Lower bounds from spin-reflection positivity for octalene in the Hubbard model

The molecule is C₁₄H₁₂, with the SMILES C1=CC=CC2=C(C=C1)C=CC=CC=C2. Its 14 carbons, numbered in that order, have one π orbital each, and the 15 bonds are 1–2–…–8, 9–10–11–12–13–14, 1–8, 5–14 and 6–9. The Hamiltonian is H = −t Σ hᵢⱼ + U Σ nᵢ↑nᵢ↓, where hᵢⱼ = Σσ (c†ᵢσ cⱼσ + h.c.) hops along a bond. Here t = 1 and U = 3, so energies are in units of t.

E(M) is the lowest energy of this finite lattice model with 14 π electrons and Sᶻ = M, that is, with total spin at least M. We certify these energies and the spin gap.

Bounds are rounded outwards (lower ones down, upper ones up), unless marked ≈. Differences and percentages come from the printed numbers, and errors marked < are rounded up.

Atoms 1, 3, 5, 7, 9, 11 and 13 form one sublattice, against seven in the other, and we start from half the difference, M = 0. Exchange particles and holes for the down spins, with a sign on one sublattice. A state becomes a 3432×3432 matrix W, indexed by the occupations a of seven up electrons and b of seven down holes. H acts as L(W) = TW + WT + D∘W, where T is the spinless hopping, ∘ multiplies entries, and D(a, b) = 21 − 3a·b. The cross term is minus a Gram matrix.

Replacing a Hermitian W by |W| can't raise that term and changes no other, so some lowest state has W₀ ⪰ 0 (Lieb). If W ≻ 0 and L(W) ⪰ eW, then E(0) tr(W₀W) = tr(W₀L(W)) ≥ e tr(W₀W). This matrix form of Barta's bound needs only 3432×3432 factorizations for 11,778,624 amplitudes. The Hückel levels are ±2.263, ±1.802, ±1.596, ±1.516, ±1.247, ±0.445 and ±0.183. W = 1 has L(W) = 2T, so the lowest seven give e ≈ 2×(−9.052) = −18.104. The best determinant found gives −8.74117 and a converged Lanczos vector −10.00104. Errors below are measured from the latter, as shares of the correlation energy between the two, 1.25987.

The matrix exp(−βT) is a projected spin-density-wave state, and multiplying its entries by exp(−gD), a Gutzwiller factor, keeps it positive. With tr W² = 1 and δ = 10⁻⁷ added to the diagonal, the largest e and the Rayleigh quotient bracket E(0) (a dash is below −100):

β | g = 0 | g = 0.1 | g = 0.2
0.5 | [−14.7, −8.6] | [−12.1, −7.8] | [−13.1, −6.6]
1 | [–, −8.8] | [−15.5, −9.61] | [−11.3, −9.22]
3 | [–, −7.8] | [−37, −9.37] | [−24, −9.77]

The best lower bound here, at β = 1 and g = 0.2, errs by 103%, and the best upper bound, at β = 3 and g = 0.2, by 18%. The latter state's own lower bound is worse than that of W = 1. Lanczos vectors grown from W = 1 needn't be positive, so δ is tuned for their lower bounds.

steps | least eigenvalue of W | δ | E(0) ≥ | error | E(0) ≤ | error
8 | −0.007 | 0.1 | −12.07 | 164% | −9.696 | 24%
16 | −8×10⁻⁴ | 0.01 | −11.65 | 131% | −9.9930 | 0.64%
32 | −5×10⁻⁷ | 10⁻⁴ | −10.21 | 17% | −10.00104 | <0.0008%

After 94 Lanczos steps, W's eigenvalues begin 0.643, 0.427, 0.210, 0.185 and 0.158, and 16 of the 3432 are below 10⁻⁷. With δ = 10⁻⁹ it proves −10.00105 ≤ E(0) ≤ −10.00104, in 330 s. Other sectors go the same way.

M | size of W | free electrons | E(M) ≥ | E(M) ≤ | E(M) − E(M − 1)
0 | 3432 | −18.104 | −10.0011 | −10.0010 | –
1 | 3003 | −17.738 | −9.7763 | −9.7762 | [0.2247, 0.2249]
2 | 2002 | −16.848 | −9.1906 | −9.1905 | [0.5856, 0.5858]
3 | 1001 | −14.354 | −7.7790 | −7.7789 | [1.4115, 1.4117]
4 | 364 | −11.322 | −6.1345 | −6.1344 | [1.6444, 1.6446]
5 | 91 | −8.130 | −4.3167 | −4.3166 | [1.8177, 1.8179]
6 | 14 | −4.526 | −2.4318 | −2.4317 | [1.8848, 1.8850]
7 | 1 | 0.000 | 0.0000 | 0.0000 | [2.4317, 2.4318]

So the ground state is a singlet, and the lowest state of higher spin is 0.2247 to 0.2249 above it, against 0.366 for free electrons.